Freezing one spin at a time: a lower bound for an acyclic C₁₄H₁₆ dianion in the Hubbard model

The neutral parent is C₁₄H₁₆, with the SMILES [CH2]C(=C)C(=C)C=CC(=CC=C)C([CH2])=C. Its 14 carbons, numbered in that order, have one π orbital each, and the 13 bonds are 1–2–3, 4–5, 6–7–8–9–10–11, 12–13, 2–4, 4–6, 8–12 and 12–14. The Hamiltonian is H = −t Σ hᵢⱼ + U Σ nᵢ↑nᵢ↓, where hᵢⱼ = Σσ (c†ᵢσ cⱼσ + h.c.) hops along a bond. Here t = 1 and U = 4, so energies are in units of t.

We bound E₀, the lowest energy of this finite lattice model with 16 π electrons, from below using only 14×14 matrices.

Bounds are rounded outwards (lower ones down, upper ones up), unless marked “about”. Gaps and percentages come from the printed numbers.

The Hückel levels are ±2.185, ±1.980, ±1.414, ±1.250, ±0.799, ±0.327 and 0 (twice), so 16 free electrons close a shell below a gap of 0.327. Minimizing the one-body part and the interaction separately gives about −7.91. From above, the best determinant found, which breaks spin symmetry with |n↑ − n↓| up to 0.86, gives 0.375 and a matrix-product state of bond dimension 200 gives E₀ ≤ −1.176, a correlation energy of 1.551.

Every multiplet has a state with eight electrons of each spin. Write H = H↑ + H↓, where H↑ has the up spins' one-body terms and half of the interaction. The down electrons don't move in H↑ (a Falicov–Kimball model), so its minimum is found by freezing them on eight atoms, raising those by 2, and filling the lowest eight levels. H↓ has the same minimum. There are 3,003 patterns, in 1,629 symmetry classes, and all were bounded in interval arithmetic in 0.2 s. These are the lowest eight and the highest two. A bond is cut if just one of its ends holds a frozen electron.

frozen on | equivalent patterns | bonds cut | moving electrons there | energy ≥
{2, 4, 5, 6, 7, 8, 10, 12} | 1 | 7 | 2.67 | −1.5287
{2, 4, 5, 6, 8, 9, 10, 12} | 1 | 7 | 2.68 | −1.4987
{2, 4, 7, 8, 9, 10, 11, 12} | 1 | 7 | 2.72 | −1.4912
{2, 4, 6, 7, 9, 10, 11, 12} | 1 | 8 | 2.70 | −1.4775
{2, 4, 6, 7, 8, 9, 11, 12} | 1 | 7 | 2.68 | −1.4755
{2, 4, 5, 7, 9, 10, 11, 12} | 1 | 9 | 2.72 | −1.4669
{2, 5, 6, 7, 8, 9, 10, 12} | 1 | 8 | 2.72 | −1.4495
{2, 4, 5, 6, 8, 10, 12, 13} | 2 | 8 | 2.67 | −1.4486
{1, 3, 5, 7, 9, 11, 13, 14} | 1 | 10 | 3.23 | 0.0876
{1, 3, 5, 6, 9, 11, 13, 14} | 1 | 10 | 3.22 | 0.1076

With {2, 4, 5, 6, 7, 8, 10, 12} frozen, the filled levels are −1.043, −0.845, −0.732, −0.206, 0 (twice), 0.297 and 1, and the next is 1.837. Before rounding, the filled levels add up to the table's first energy, so E₀ ≥ 2×(−1.5287) = −3.0574. That closes 72% of the distance from −7.91 to the upper bound and leaves 121% of the correlation energy.

Nothing yet makes the frozen and the moving electrons share one density, as the two spins do at Sᶻ = 0 in any multiplet. Adding Σ wᵢ(nᵢ↑ − nᵢ↓) to H↑ and subtracting it from H↓ leaves H unchanged, and keeps the halves mirror images. A moving electron now pays wᵢ and a frozen one −wᵢ. The table gives mean densities per spin and atom for the pattern above, each rounded on its own, and tuned values of w, with w₁ = 0.

equivalent atoms | frozen | moving | trial state | w
1, 3 | 0 | 0.91 | 0.52 | 0
2 | 1 | 0.27 | 0.53 | −0.22
4 | 1 | 0.51 | 0.60 | −0.2
5 | 1 | 0.27 | 0.58 | −0.03
6 | 1 | 0.33 | 0.60 | −0.12
7 | 1 | 0.47 | 0.59 | −0.12
8 | 1 | 0.36 | 0.60 | −0.18
9 | 0 | 0.84 | 0.62 | −0.11
10 | 1 | 0.21 | 0.57 | −0.17
11 | 0 | 0.89 | 0.58 | −0.03
12 | 1 | 0.26 | 0.57 | −0.22
13, 14 | 0 | 0.89 | 0.56 | 0

lowest patterns now | bonds cut | filled levels' sum ≥ | Σw over the pattern | energy ≥
{1, 4, 8, 10, 11, 12, 13, 14} | 7 | −1.8390 | −0.8 | −1.0390
{1, 3, 4, 5, 6, 7, 9, 12} | 9 | −1.8384 | −0.8 | −1.0384
{1, 2, 3, 4, 8, 10, 11, 13} | 7 | −1.8374 | −0.8 | −1.0374
{1, 4, 5, 7, 9, 12, 13, 14} | 8 | −1.7159 | −0.68 | −1.0359
{1, 2, 3, 6, 8, 10, 11, 13} | 8 | −1.7543 | −0.72 | −1.0343
{1, 4, 6, 7, 9, 12, 13, 14} | 7 | −1.8025 | −0.77 | −1.0325

So E₀ ≥ 2×(−1.0390) = −2.0780, and the gap shrinks by 52%, to 58% of the correlation energy. For other U and electron numbers N the same steps give:

U | N | a lowest pattern at w = 0 | bonds cut | E₀ ≥ | with tuned w | E₀ ≤ (determinant)
−4 | 16 | {1, 3, 5, 6, 8, 10, 13, 14} | 12 | −40.379 | −40.132 | −37.730
0.5 | 16 | {2, 4, 7, 8, 9, 10, 11, 12} | 7 | −13.975 | −13.648 | −13.540
2 | 16 | {2, 4, 7, 8, 9, 10, 11, 12} | 7 | −8.829 | −8.054 | −6.793
8 | 16 | {2, 4, 5, 6, 7, 8, 10, 12} | 7 | 6.678 | 7.682 | 10.741
16 | 16 | {2, 4, 5, 6, 7, 8, 9, 12} | 5 | 23.740 | 24.606 | 27.620
4 | 14 | {1, 3, 4, 7, 9, 11, 12} | 13 | −8.572 | −8.572 | −6.009
4 | 18 | {1, 2, 4, 6, 7, 8, 9, 10, 12} | 5 | 3.483 | 4.898 | 7.108